A ladder of bounds on the lowest ¹Σ⁺, ³Σ⁺ and ³Π levels of two electrons on three charges 5/4 (line with spacings R and 2R, R = 2.5 bohr)

Two electrons move in the continuum around fixed point charges: X(1), X(2) and X(3) lie on a line in that order, with spacings R and 2R, where R = 2.5. In atomic units Ĥ = h₁ + h₂ + 1/r₁₂, with h = −∇²/2 − (5/4)/r_X(1) − (5/4)/r_X(2) − (5/4)/r_X(3). Energies omit the Coulomb energy among the centres, (25/16)/2.5 + (25/16)/5 + (25/16)/7.5 ≈ 1.146. The point group is C∞v, of whose rotations about the z axis only multiples of 45° are used to sort the states. In each of the sectors ¹Σ⁺ (totally symmetric), ³Σ⁺ and ³Π (transforming like x), the levels are E₀ ≤ E₁ ≤ …, with each multiplet counted once. Enclose E₀.

Bounds are rounded outwards (lower ones and ρ down, upper ones up). Percentage gaps come from the printed numbers.

The simplest bound unites the centres. With the hydrogen-like g_A = −∇²/2 − 3.75/r_A, h = (1/3)g_X(1) + (1/3)g_X(2) + (1/3)g_X(3), so dropping the repulsion and filling each g's shells gives at least −14.0625 for singlets (1s²) and −8.7890625 for triplets (1s 2s). The states of h below −0.336 are counted by the eigenvalues above 1 of its Birman–Schwinger kernel. Expanding that in 1518 Sturmians, with a bound on the rest, shows that eigenvalue number 27 is at most 0.994, so there are only 26: 10×σ + 5×π + 2×δ + φ. Gaussian orbitals |i⟩ approximate those, and 4×σ + 3×π more allow for correlation. Bounds on their residuals prove h ≥ Σ eᵢ|i⟩⟨i| − 0.336(1 − P), where P projects on all 36. These are the main ones used below, with their radius about the centre of charge, their mean inverse distance from each kind of centre (which shows where they sit) and their e:

orbital | √⟨r²⟩ | ⟨1/r_X(1)⟩ | ⟨1/r_X(2)⟩ | ⟨1/r_X(3)⟩ | e
1σ | 2.37 | 0.74 | 0.97 | 0.17 | −1.6122
2σ | 2.98 | 0.98 | 0.76 | 0.17 | −1.3138
3σ | 4.25 | 0.15 | 0.22 | 1.23 | −1.2038
1π | 3.29 | 0.38 | 0.43 | 0.17 | −0.8010
4σ | 3.3 | 0.25 | 0.42 | 0.34 | −0.7453
2π | 4.4 | 0.23 | 0.25 | 0.28 | −0.6161
3π | 5.1 | 0.25 | 0.27 | 0.25 | −0.5031

¹Σ⁺ has 14·15/2 (σ⊗σ) + 8·9/2 (π⊗π) + 2·3/2 (δ⊗δ) + 1·2/2 (φ⊗φ) = 145 configurations. ³Σ⁺ has 14·13/2 (σ⊗σ) + 8·7/2 (π⊗π) + 2·1/2 (δ⊗δ) = 120 configurations. ³Π has 14·8 (σ⊗π) + 8·2 (π⊗δ) + 2·1 (δ⊗φ) = 130 configurations. Without repulsion a configuration has its bare energy, the sum of its e. A state with an electron outside P is only known to lie above −1.6122 − 0.336 = −1.9482, a ceiling on every bound from these orbitals. Bazley's projection restores part of the repulsion: by Cauchy–Schwarz, 1/r₁₂ is at least the operator that is (Q r₁₂ Q)⁻¹ on a set Q of configurations and 0 elsewhere, so that replacement lowers every level.

Alone in Q, a configuration is lifted by 1/⟨r₁₂⟩, which is less than its true ⟨1/r₁₂⟩, while the others stay at their bare energies. The lowest few are:

sector | configuration | bare | ⟨r₁₂⟩ | bare + 1/⟨r₁₂⟩ | ⟨1/r₁₂⟩
¹Σ⁺ | (1σ)² | −1.6122 − 1.6122 = −3.2244 | 2.022 | −2.73 | 0.664
¹Σ⁺ | 1σ 2σ | −1.6122 − 1.3138 = −2.9260 | 1.732 | −2.35 | 0.801
¹Σ⁺ | 1σ 3σ | −1.6122 − 1.2038 = −2.8160 | 5.955 | −2.65 | 0.187
¹Σ⁺ | (2σ)² | −1.3138 − 1.3138 = −2.6276 | 2.455 | −2.22 | 0.615
³Σ⁺ | 1σ 2σ | −1.6122 − 1.3138 = −2.9260 | 2.903 | −2.58 | 0.389
³Σ⁺ | 1σ 3σ | −1.6122 − 1.2038 = −2.8160 | 5.966 | −2.65 | 0.180
³Σ⁺ | 2σ 3σ | −1.3138 − 1.2038 = −2.5176 | 6.499 | −2.36 | 0.169
³Σ⁺ | 1σ 4σ | −1.6122 − 0.7453 = −2.3575 | 4.087 | −2.11 | 0.293
³Π | 1σ 1π | −1.6122 − 0.8010 = −2.4132 | 3.227 | −2.10 | 0.364
³Π | 1σ 2π | −1.6122 − 0.6161 = −2.2283 | 5.016 | −2.03 | 0.238
³Π | 1σ 3π | −1.6122 − 0.5031 = −2.1153 | 5.201 | −1.92 | 0.245
³Π | 2σ 1π | −1.3138 − 0.8010 = −2.1148 | 3.342 | −1.82 | 0.354

With Q made of all configurations of the lowest orbitals (20 s in all), each sector's first two levels are bounded as follows:

orbitals | size of Q in ¹Σ⁺ | E₀ ≥ | E₁ ≥ | size of Q in ³Σ⁺ | E₀ ≥ | E₁ ≥ | size of Q in ³Π | E₀ ≥ | E₁ ≥
1 | 1 | −2.9260 | −2.8160 | 0 | −2.9260 | −2.8160 | 0 | −2.4132 | −2.2283
2 | 3 | −2.8160 | −2.7249 | 1 | −2.8160 | −2.5815 | 0 | −2.4132 | −2.2283
3 | 6 | −2.7252 | −2.6470 | 3 | −2.6494 | −2.5751 | 0 | −2.4132 | −2.2283
5 | 7 | −2.7226 | −2.6470 | 3 | −2.6494 | −2.5751 | 3 | −2.2283 | −2.1153
7 | 16 | −2.7159 | −2.6452 | 10 | −2.6482 | −2.5698 | 5 | −2.2283 | −2.1153
12 | 27 | −2.7135 | −2.6449 | 18 | −2.6480 | −2.5654 | 18 | −2.1030 | −2.0540
18 | 47 | −2.7106 | −2.6445 | 34 | −2.6476 | −2.5637 | 36 | −2.1005 | −2.0225
26 | 74 | −2.7100 | −2.6443 | 56 | −2.6474 | −2.5627 | 62 | −2.1003 | −2.0208
31 | 98 | −2.7054 | −2.6440 | 77 | −2.6472 | −2.5573 | 93 | −2.0992 | −2.0198
36 | 145 | −2.6956 | −2.6435 | 120 | −2.6470 | −2.5525 | 130 | −2.0964 | −2.0186

For a normalized ψ of K symmetrized correlated Gaussians, λ = ⟨Ĥ⟩ is an upper bound and r = (Ĥ − λ)ψ is the residual. If λ < ρ ≤ E₁, then (Ĥ − E₀)(Ĥ − ρ) ≥ 0, which gives Temple's E₀ ≥ λ − ‖r‖²/(ρ − λ). Even with half its kinetic energy, h is certified to stay above −2.8. So with T the electrons' kinetic energy and any s > 0, Ĥ + c ≥ (T + s)/2 for c = 5.6 + s/2. Dividing the product by Ĥ + c discounts the residual's short wavelengths, and gives the weighted bound E₀ ≥ λ − μ(ρ + c)/(ρ − λ) for a certified μ ≥ 2⟨r|(T + s)⁻¹|r⟩. Both norms are rounded up far enough to cover the rounding of λ.

¹Σ⁺ has ρ = −2.644, s = 1 and c = 6.1:

K | λ | ‖r‖² | μ | Temple's bound | weighted bound | seconds
4 | −2.621 | 1.27 | 0.0944 | no bound | no bound | 0.2
8 | −2.651 | 0.808 | 0.0304 | −118.1 | −17.660 | 0.4
16 | −2.665 | 0.517 | 0.00852 | −27.3 | −4.068 | 0.8
32 | −2.670 | 0.413 | 0.00432 | −18.6 | −3.245 | 1.6
64 | −2.6718 | 0.200 | 0.000706 | −9.87 | −2.7596 | 3.9
128 | −2.67208 | 0.0731 | 6.34×10⁻⁵ | −5.28 | −2.67989 | 10
256 | −2.672102 | 0.0249 | 5.27×10⁻⁶ | −3.559 | −2.672751 | 34

In the last row ρ − λ = 0.028102, so the weighted bound subtracts 5.27×10⁻⁶·3.456/0.028102 ≤ 0.000649.

³Σ⁺ has ρ = −2.553, s = 1 and c = 6.1:

K | λ | ‖r‖² | μ | Temple's bound | weighted bound | seconds
4 | −2.566 | 1.38 | 0.125 | −108.8 | −36.672 | 0.2
8 | −2.617 | 1.09 | 0.0420 | −19.7 | −4.945 | 0.3
16 | −2.633 | 0.597 | 0.00820 | −10.10 | −2.997 | 0.7
32 | −2.6370 | 0.326 | 0.00198 | −6.52 | −2.7207 | 1.3
64 | −2.63783 | 0.140 | 0.000240 | −4.29 | −2.64787 | 3.3
128 | −2.637924 | 0.0550 | 1.92×10⁻⁵ | −3.286 | −2.638726 | 9.3
256 | −2.6379316 | 0.0193 | 1.92×10⁻⁶ | −2.866 | −2.6380118 | 33

In the last row ρ − λ = 0.0849316, so the weighted bound subtracts 1.92×10⁻⁶·3.547/0.0849316 ≤ 0.0000802.

³Π has ρ = −2.019, s = 2 and c = 6.6 (its Gaussians also reach ³Φ, which Bazley's bound puts above −1.9482):

K | λ | ‖r‖² | μ | Temple's bound | weighted bound | seconds
4 | −2.045 | 0.628 | 0.0423 | −26.2 | −9.498 | 0.2
8 | −2.067 | 0.461 | 0.0184 | −11.68 | −3.824 | 0.5
16 | −2.080 | 0.343 | 0.00860 | −7.71 | −2.726 | 1.0
32 | −2.084 | 0.189 | 0.00207 | −5.00 | −2.230 | 2.3
64 | −2.0857 | 0.104 | 0.000433 | −3.65 | −2.1155 | 5.4
128 | −2.08596 | 0.0487 | 7.89×10⁻⁵ | −2.814 | −2.09136 | 16
256 | −2.08599 | 0.0190 | 1.66×10⁻⁵ | −2.370 | −2.08713 | 52

In the last row ρ − λ = 0.06699, so the weighted bound subtracts 1.66×10⁻⁵·4.581/0.06699 ≤ 0.00114.

Here are the lower bounds together. In brackets is each one's gap to the best upper bound, relative to the ionization energy (the ion's ground energy, from a separate trial function, less this level's upper bound: −1.606 + 2.672 = 1.066 for ¹Σ⁺, −1.606 + 2.637 = 1.031 for ³Σ⁺, −1.606 + 2.085 = 0.479 for ³Π).

method | ¹Σ⁺ | ³Σ⁺ | ³Π
united centres | −14.063 (1069%) | −8.79 (597%) | −8.79 (1400%)
bare | −3.2244 (52%) | −2.9260 (28%) | −2.4132 (68%)
Bazley, one configuration | −2.9260 (24%) | −2.8160 (17%) | −2.2283 (30%)
Bazley, 36 orbitals | −2.6956 (2.2%) | −2.6470 (0.88%) | −2.0964 (2.2%)
Temple | −3.559 (83%) | −2.866 (22%) | −2.370 (59%)
weighted | −2.672751 (0.061%) | −2.6380118 (0.0078%) | −2.08713 (0.24%)
E₀ ∈ | [−2.672751, −2.672102] | [−2.6380118, −2.6379316] | [−2.08713, −2.08599]

³Σ⁺ − ¹Σ⁺ is in [0.0340902, 0.0348194], and the first row whose bound on ³Σ⁺ proves that order is "Bazley, 36 orbitals". ³Π − ¹Σ⁺ is in [0.584972, 0.586761], and the first row whose bound on ³Π proves that order is "bare". Adding at least 1.145 for the centres puts ¹Σ⁺ above −1.528, at least 0.034 above separated centres with one 1s electron on a charge 5/4 and one 1s electron on another charge 5/4 (−25/32 − 25/32 = −1.5625). Adding at least 1.145 for the centres puts ³Σ⁺ above −1.494, at least 0.068 above separated centres with one 1s electron on a charge 5/4 and one 1s electron on another charge 5/4. The lowest triplet is ³Σ⁺, as the same methods give ³Π ≥ −2.08713 and at least −1.9482 in every other sector. The last trial functions have these means, which are not bounds (Σ runs over the electrons, and equivalent centres are averaged):

state | kinetic energy | r₁₂ | 1/r₁₂ | Σ1/r_X(1) | Σ1/r_X(2) | Σ1/r_X(3)
¹Σ⁺ | 1.353 | 3.00 | 0.429 | 1.505 | 1.631 | 0.427
³Σ⁺ | 1.500 | 6.26 | 0.170 | 0.976 | 1.079 | 1.391
³Π | 0.960 | 4.47 | 0.266 | 1.055 | 1.212 | 0.383